Weighted clusters for the spin-1/2 Heisenberg model on the anisotropic triangular lattice, J = (1, 0.3)

Spins 1/2 sit on the infinite anisotropic triangular lattice. Its 2D cell has one site (A), and A(0,1) is A shifted by (0,1) cells. Each cell's three bonds form two symmetry classes:
class 1, J₁ = 1: A–A(0,1), A–A(1,−1) (making a connected net)
class 2, J₂ = 0.3: A–A(1,0) (making chains)
H = Σ J Sᵢ·Sⱼ counts each bond once, with ħ = 1. Bound the ground-state energy per site, e.

Bounds are rounded outwards (lower ones down, upper ones up), and a tiny safety margin can shift even round values. Unless stated otherwise, gaps and percentages come from the printed numbers.

Let c₁, c₂ be the means of ⟨S·S⟩ over each class. Then e = 2c₁ + 0.3 c₂. Adding angular momenta shows 4c₁ ≥ −3/2 on a four-arm star (A, A(0,1), A(0,−1), A(1,−1), A(−1,1)) and 2c₁ + c₂ ≥ −3/4 on a triangle (A, A(1,0), A(0,1)). Multiplying by 0.35 and 0.3 and summing gives e ≥ −0.7500.

Any state bounds e from above. These repeat a unit along the given cell vectors, perhaps with commuting or disjoint gates on top, so that interval arithmetic can evaluate them on the infinite lattice.
optimized unit | repeated by | e ≤
two unentangled spins | (1,0) (1,−2) | −0.425 + 10⁻⁶
two spins with 6 commuting gates exp(−iθSᶻSᶻ), one a bond, in local axes | (1,0) (1,−2) | −0.5754
one 16-site cluster | (4,−4) (2,2) | −0.5667
one 16-site cluster joined by three 4-site gates | (4,−4) (2,2) | −0.6030

For Anderson's cluster bound, spread one cell's total couplings, 2 for c₁ and 0.3 for c₂, over the matching terms in a cluster, to make an operator W. Averaged over its symmetry copies, ⟨W⟩ = e in the ground state, so e ≥ λ for its lowest eigenvalue λ. The weights can be tuned, and other terms added with weights that cancel over equivalent places, since neither changes that average. These are six of 48 clusters tried with tuned weights, each the best trade-off of bound and simplicity in its size range, except V, picked as a weaker contrast:
I, A with four of its six neighbours: A, A(0,1), A(0,−1), A(1,−1), A(−1,1)
II, a class-2 bond with six of its eight neighbours: A, A(1,0), A(0,1), A(1,−1), A(0,−1), A(1,1), A(−1,1), A(2,−1)
III, a triangle with seven of its nine neighbours and one further site: A, A(1,0), A(0,1), A(1,−1), A(0,2), A(−1,2), A(−1,3), A(1,1), A(−1,1), A(0,−1), A(2,−1)
IV, a triangle with seven of its nine neighbours and three further sites: A, A(1,0), A(0,1), A(1,−1), A(0,2), A(−1,2), A(−1,3), A(1,1), A(−1,1), A(0,−1), A(2,−1), A(1,−2), A(2,−2)
V, A with its six neighbours and six further sites: A, A(1,0), A(−1,0), A(0,1), A(0,−1), A(1,−1), A(−1,1), A(1,−2), A(−1,2), A(1,1), A(−1,−1), A(2,−1), A(−2,1)
VI, a class-2 bond with six of its eight neighbours and six further sites: A, A(1,0), A(0,1), A(1,−1), A(0,2), A(1,−2), A(−1,2), A(2,−2), A(−1,3), A(2,−3), A(0,−1), A(1,1), A(−1,1), A(2,−1)

The table has certified lower bounds on e, with the number of free weights in brackets. The gap is from a row's best bound to the best trial state's energy, relative to that energy's magnitude, 0.6030.
cluster | sites | bonds by class | equal weights | tuned weights | added pair terms | added four-site terms | gap | seconds
I | 5 | 4+2 | −0.6751 | none free | none free | none free | 12% | <0.1
II | 8 | 8+5 | −0.6735 | −0.6597 (2) | −0.6597 (3) | −0.6595 (6) | 9.4% | 0.3
III | 11 | 14+6 | −0.6863 | −0.6518 (9) | −0.6453 (20) | not run | 7.0% | 0.8
IV | 13 | 18+7 | −0.7165 | −0.6481 (12) | −0.6425 (31) | not run | 6.6% | 6
V | 13 | 16+8 | −0.7010 | −0.6553 (5) | −0.6512 (12) | not run | 8.0% | 1
VI | 14 | 20+7 | −0.6925 | −0.6449 (6) | −0.6410 (16) | not run | 6.3% | 3
On VI, tuned weights close 53% of the gap from −0.6925 and added pair terms 4.4%. The 11 sites of III beat the 13 of V by 0.0059.

Number the sites of VI from 1 to 14. Each row's terms share its weight evenly.
for | terms | equal weight | mean in a ground state of that W | tuned weight
c₁ | 1–3, 1–4, 2–3, 2–4 | 0.4 | −0.302 | 0.94
c₁ | 1–11, 1–13, 2–12, 2–14 | 0.4 | −0.384 | 0.38
c₁ | 3–5, 3–7, 4–6, 4–8 | 0.4 | −0.347 | 0.59
c₁ | 5–9, 6–10, 7–9, 8–10 | 0.4 | −0.405 | 0.07
c₁ | 5–12, 6–11, 7–13, 8–14 | 0.4 | −0.434 | 0.02
c₂ | 1–2 | 3/70 | 0.144 | 0.05
c₂ | 3–12, 3–13, 4–11, 4–14 | 6/35 | 0.206 | 0.05
c₂ | 5–7, 6–8 | 3/35 | 0.177 | 0.2
Equal weights let c₁ be −0.434 on 5–12 but −0.302 on the equivalent 1–3. Tuning gives these two terms the weights 0.0050 and 0.24, and both means become −0.353 in a mixture of the tuned W's lowest states. For total Sᶻ = 0, 1, 2, 3, 4, W's lowest levels are −0.6449, −0.6449, −0.6448, −0.6443, −0.5292, and no other sector goes below the least of them. With these rounded weights, interval Cholesky factorization proves W ≥ −0.6450, so e ≥ −0.6450. The table's −0.6449 comes from a separate certificate, with the weights tuned to seven decimals.

That optimum still tells apart operators that the lattice makes equivalent. Added terms equalize the sets (a), (b) and (c) in turn, each the best of up to four tried, using six of the ten further free weights.
set | added terms | mean just before its turn | weight
(a) | S·S on 1–6, 1–7, 2–5, 2–8 | 0.214 | 0.076
(a) | S·S on 3–4 | 0.198 | 0.006
(a) | S·S on 3–9, 4–10 | 0.194 | −0.124
(a) | S·S on 11–13, 12–14 | 0.244 | 0.042
(b) | S·S on 1–5, 1–8, 2–6, 2–7 | 0.200 | −0.116
(b) | S·S on 3–11, 3–14, 4–12, 4–13 | 0.201 | 0.036
(b) | S·S on 9–12, 9–13, 10–11, 10–14 | 0.217 | 0.08
(c) | S·S on 3–10, 4–9 | 0.157 | −0.03
(c) | S·S on 5–8, 6–7 | 0.170 | 0.03
The eight earlier weights are now 0.946, 0.514, 0.465, 0.025, 0.05, 0.013, 0.167, 0.12. With this rounding, W ≥ −0.6411, so e ≥ −0.6411, a gain of 0.0039. With unrounded weights, the three steps bring 68%, 26% and 6% of the gain. The table's −0.6410 comes from a separate certificate, with all 16 free weights tuned to seven decimals.

The best lower bound is the table's entry for VI with added pair terms, whose certificate isn't printed. So −0.6410 ≤ e ≤ −0.6030, which is 0.1780 to 0.2160 below the unentangled state's −0.425. Diagonalizing 18 sites with periods (5,−2) (1,−4) gives an uncertified −0.6416, which the lower bound rules out for the infinite lattice.
uncertified mean | optimum of cluster VI | best trial state | difference × coefficient in e
c₁ | −0.3505 | −0.3300 | 0.0410
c₂ | 0.1998 | 0.1896 | −0.0031
The last column adds up to 0.0379, which differs from cluster VI's gap of 0.0380 owing to rounding.

Retuning cluster IV, without added terms, at other values of J₂ gives these bounds, beside its uncertified means:
J₂ | e ≥ | c₁ | c₂
−0.3 | −0.7807 | −0.36 | 0.23
−0.1 | −0.7352 | −0.36 | 0.23
0.1 | −0.6908 | −0.36 | 0.22
0.5 | −0.6090 | −0.35 | 0.18
0.7 | −0.5833 | −0.30 | 0.02
1.1 | −0.6473 | −0.14 | −0.33
Used as a trial state at another J₂, the original ground state has energy e + (c₂)(J₂ − 0.3), which can't be below that row's bound. Since e ≤ −0.6030, J₂ = 0.7 gives c₂ ≥ (−0.5833 + 0.6030)/0.4 ≥ 0.049.